Cluster expansion of a lattice gas on the lattice of corner-sharing octahedra: how to share the energy among clusters

The infinite lattice of corner-sharing octahedra consists of the integer points (x, y, z) with exactly one odd coordinate, with metric R² = x² + y² + z². Each site has an occupation n = 0 or 1, and H = Σ V nᵢnⱼ + Σ W nᵢnⱼnₖ − Σ μ nᵢ, counting each pair once, with couplings labelled by symmetry class. W acts on every image of the equilateral triangle (1,0,0), (0,1,0), (0,0,1) (8/3 per site).

class | R² | example | pairs per site
1 | 2 | (1,0,0) to (0,1,0) | 4
2 | 4 | (0,1,0) to (2,1,0), ends share 2 class-1 neighbours | 2
2′ | 4 | (−1,0,0) to (1,0,0), ends share 4 class-1 neighbours | 1

Bound the ground-state energy per site, E₀, for (V₁, V₂, V₂′, W, μ) = (3, 1, 1, −1, 16), (10, 3, 2, −4, 48) and (8, −1, 4, −1, 48).

With spatial averages θ = ⟨n⟩, P = ⟨nᵢnⱼ⟩ and T = ⟨nᵢnⱼnₖ⟩, the energy per site is E = 4V₁P₁ + 2V₂P₂ + V₂′P₂′ + (8/3)WT − μθ. If a cluster's energy ε averages to E over its symmetry images, then E₀ ≥ min ε. Equal shares divide each coefficient by the number of such terms in the cluster. Optimized shares, from a linear program, move weight between terms that are congruent under the lattice's symmetries. Consistent marginals also allow differences of congruent products that are not in H, which average to zero too. Every bound is checked exactly on all states. The clusters need not be nested, and a site's letter also stands for its value.

sites | cluster | terms in θ, P₁, P₂, P₂′, T | states up to symmetry
6 | a (0,0,−1), b (1,0,0), c (0,1,0), d (2,1,0), e (1,2,0), f (0,0,1) | 6, 8, 2, 1, 2 | 30
9 | a (0,0,−1), b (2,0,−1), c (0,−1,0), d (2,−1,0), e (1,0,0), f (0,1,0), g (2,1,0), k (0,0,1), l (2,0,1) | 9, 16, 4, 4, 8 | 68
11 | a (0,0,−1), b (2,0,−1), c (0,−1,0), d (2,−1,0), e (−1,0,0), f (1,0,0), g (3,0,0), k (0,1,0), l (2,1,0), m (0,0,1), o (2,0,1) | 11, 24, 4, 6, 16 | 246
12 | a (0,0,−1), b (2,0,−1), c (0,2,−1), d (2,2,−1), e (1,0,0), f (0,1,0), g (2,1,0), k (1,2,0), l (0,0,1), m (2,0,1), o (0,2,1), p (2,2,1) | 12, 20, 10, 4, 8 | 354

The 6-site cluster can be checked by hand. The table below lists its states up to symmetry, with their sums of the terms in θ, P₁, P₂, P₂′, T, and their energies.
For (3, 1, 1, −1, 16), equal shares for (θ, P₁, P₂, P₂′, T) are (−8/3, 3/2, 1, 1, −4/3), which gives ε₁ ≥ −49/6. Adding (19/21)(a + f) + (2/3)(d + e) − (11/7)(b + c) − (1/2)de − (1/42)(ab + ac + bf + cf) − (1/2)(bd + ce) + (67/42)bc, which averages to 0, gives ε₁′ ≥ −116/21.
For (10, 3, 2, −4, 48), equal shares are (−8, 5, 3, 2, −16/3), which gives ε₂ ≥ −25. Adding (46/15)(a + f) + 2(d + e) − (76/15)(b + c) − (6/5)de − (1/15)(ab + ac + bf + cf) − 2(bd + ce) + (82/15)bc, which averages to 0, gives ε₂′ ≥ −241/15.
For (8, −1, 4, −1, 48), equal shares are (−8, 4, −1, 4, −4/3), which gives ε₃ ≥ −24. Adding −(5/6)(a + f) + (3/2)(d + e) − (2/3)(b + c) + (5/2)de + (5/6)(ab + ac + bf + cf) − 3(bd + ce) + (1/6)bc, which averages to 0, gives ε₃′ ≥ −121/6.

abcdef | sums of its terms | 6ε₁ | 21ε₁′ | 3ε₂ | 15ε₂′ | 3ε₃ | 6ε₃′
000000 | 0, 0, 0, 0, 0 | 0 | 0 | 0 | 0 | 0 | 0
000001 | 1, 0, 0, 0, 0 | −16 | −37 | −24 | −74 | −24 | −53
000010 | 1, 0, 0, 0, 0 | −16 | −42 | −24 | −90 | −24 | −39
000011 | 2, 0, 0, 0, 0 | −32 | −79 | −48 | −164 | −48 | −92
000110 | 2, 1, 0, 0, 0 | −23 | −63 | −33 | −123 | −36 | −39
000111 | 3, 1, 0, 0, 0 | −39 | −100 | −57 | −197 | −60 | −92
001000 | 1, 0, 0, 0, 0 | −16 | −89 | −24 | −196 | −24 | −52
001001 | 2, 1, 0, 0, 0 | −23 | −95 | −33 | −196 | −36 | −76
001010 | 2, 1, 0, 0, 0 | −23 | −110 | −33 | −241 | −36 | −85
001011 | 3, 2, 0, 0, 0 | −30 | −116 | −42 | −241 | −48 | −109
001100 | 2, 0, 1, 0, 0 | −26 | −110 | −39 | −241 | −51 | −97
001101 | 3, 1, 1, 0, 0 | −33 | −116 | −48 | −241 | −63 | −121
001110 | 3, 2, 1, 0, 0 | −24 | −110 | −33 | −229 | −51 | −91
001111 | 4, 3, 1, 0, 0 | −31 | −116 | −42 | −229 | −63 | −115
011000 | 2, 1, 0, 0, 0 | −23 | −113 | −33 | −235 | −36 | −79
011001 | 3, 3, 0, 0, 1 | −29 | −116 | −43 | −241 | −40 | −82
011010 | 3, 2, 1, 0, 0 | −24 | −113 | −33 | −235 | −51 | −118
011011 | 4, 4, 1, 0, 1 | −30 | −116 | −43 | −241 | −55 | −121
011110 | 4, 4, 2, 0, 0 | −16 | −92 | −18 | −178 | −54 | −118
011111 | 5, 6, 2, 0, 1 | −22 | −95 | −28 | −184 | −58 | −121
100001 | 2, 0, 0, 1, 0 | −26 | −53 | −42 | −118 | −36 | −82
100011 | 3, 0, 0, 1, 0 | −42 | −95 | −66 | −208 | −60 | −121
100111 | 4, 1, 0, 1, 0 | −49 | −116 | −75 | −241 | −72 | −121
101001 | 3, 2, 0, 1, 0 | −24 | −80 | −36 | −166 | −36 | −76
101011 | 4, 3, 0, 1, 0 | −31 | −101 | −45 | −211 | −48 | −109
101101 | 4, 2, 1, 1, 0 | −34 | −101 | −51 | −211 | −63 | −121
101111 | 5, 4, 1, 1, 0 | −32 | −101 | −45 | −199 | −63 | −115
111001 | 4, 5, 0, 1, 2 | −29 | −98 | −47 | −217 | −32 | −61
111011 | 5, 6, 1, 1, 2 | −30 | −98 | −47 | −217 | −47 | −100
111111 | 6, 8, 2, 1, 2 | −22 | −77 | −32 | −160 | −50 | −100

For (3, 1, 1, −1, 16), take particles only where x + y − z ≡ 1 mod 4 (6-site cell, space group R-3m). Its moments (θ, P₁, P₂, P₂′, T) are (1/2, 1/4, 0, 0, 1/8), so E₀ ≤ −16/3. The table gives a lowest state of each cluster under equal shares, and its lower bounds. Gaps, in brackets, are relative to the ordering energy (a uniformly random configuration’s energy minus this one’s), −55/12 + 16/3 = 3/4. An entry “same” repeats the bound to its left.

sites | lowest state | equal | optimized | marginals
6 | 100111 | −49/6 (378%) | −116/21 (25%) | same
9 | 011001001 | −119/18 (170%) | −235/42 (35%) | −167/30 (31%)
11 | 01101011001 | −211/33 (141%) | −11/2 (22%) | same
12 | 111100001111 | −121/15 (364%) | −116/21 (25%) | same

So −11/2 ≤ E₀ ≤ −16/3. On 6 sites equal shares pick 100111, which, averaged over the cluster's symmetries, gives ⟨b⟩ = 0 but ⟨a⟩ = 1, although these are congruent. On 9 sites optimized shares still allow 010111010 (4/7), 011001001 (1/7) and 011001111 (2/7), which give ⟨aek⟩ = 0 but ⟨acf⟩ = 1/14.

For (10, 3, 2, −4, 48), take particles only where 3x + 2y + z ≡ 0, 1, 4, 7 mod 8 (12-site cell, space group Cmme). Its moments are (1/2, 5/24, 1/12, 1/3, 1/8), so E₀ ≤ −95/6. Gaps, in brackets, are relative to the ordering energy, −40/3 + 95/6 = 5/2.

sites | lowest state | equal | optimized | marginals
6 | 100111 | −25 (367%) | −241/15 (9.3%) | same
9 | 011001001 | −61/3 (180%) | −341/21 (16%) | −241/15 (9.3%)
11 | 01101011001 | −622/33 (121%) | −16 (6.7%) | same
12 | 111100001111 | −126/5 (375%) | −241/15 (9.3%) | same

So −16 ≤ E₀ ≤ −95/6.

For (8, −1, 4, −1, 48), take vacancies only where z ≡ 1 mod 2 (3-site cell, space group P4/mmm). Its moments are (2/3, 1/3, 2/3, 2/3, 0), so E₀ ≤ −20. Gaps, in brackets, are relative to the ordering energy, −95/6 + 20 = 25/6. Consistent marginals gain nothing over optimized shares on these clusters.

sites | lowest state | equal | optimized
6 | 100111 | −24 (96%) | −121/6 (4.0%)
9 | 111101111 | −74/3 (112%) | −20
11 | 11110001111 | −778/33 (86%) | −20
12 | 111100001111 | −148/5 (230%) | −121/6 (4.0%)

So E₀ = −20. On 6 sites equal shares pick 100111, which gives ⟨bd⟩ = 0 but ⟨de⟩ = 1.

The linear programs for the two largest clusters took 0.1 s on 11 sites and 0.2 s on 12 sites.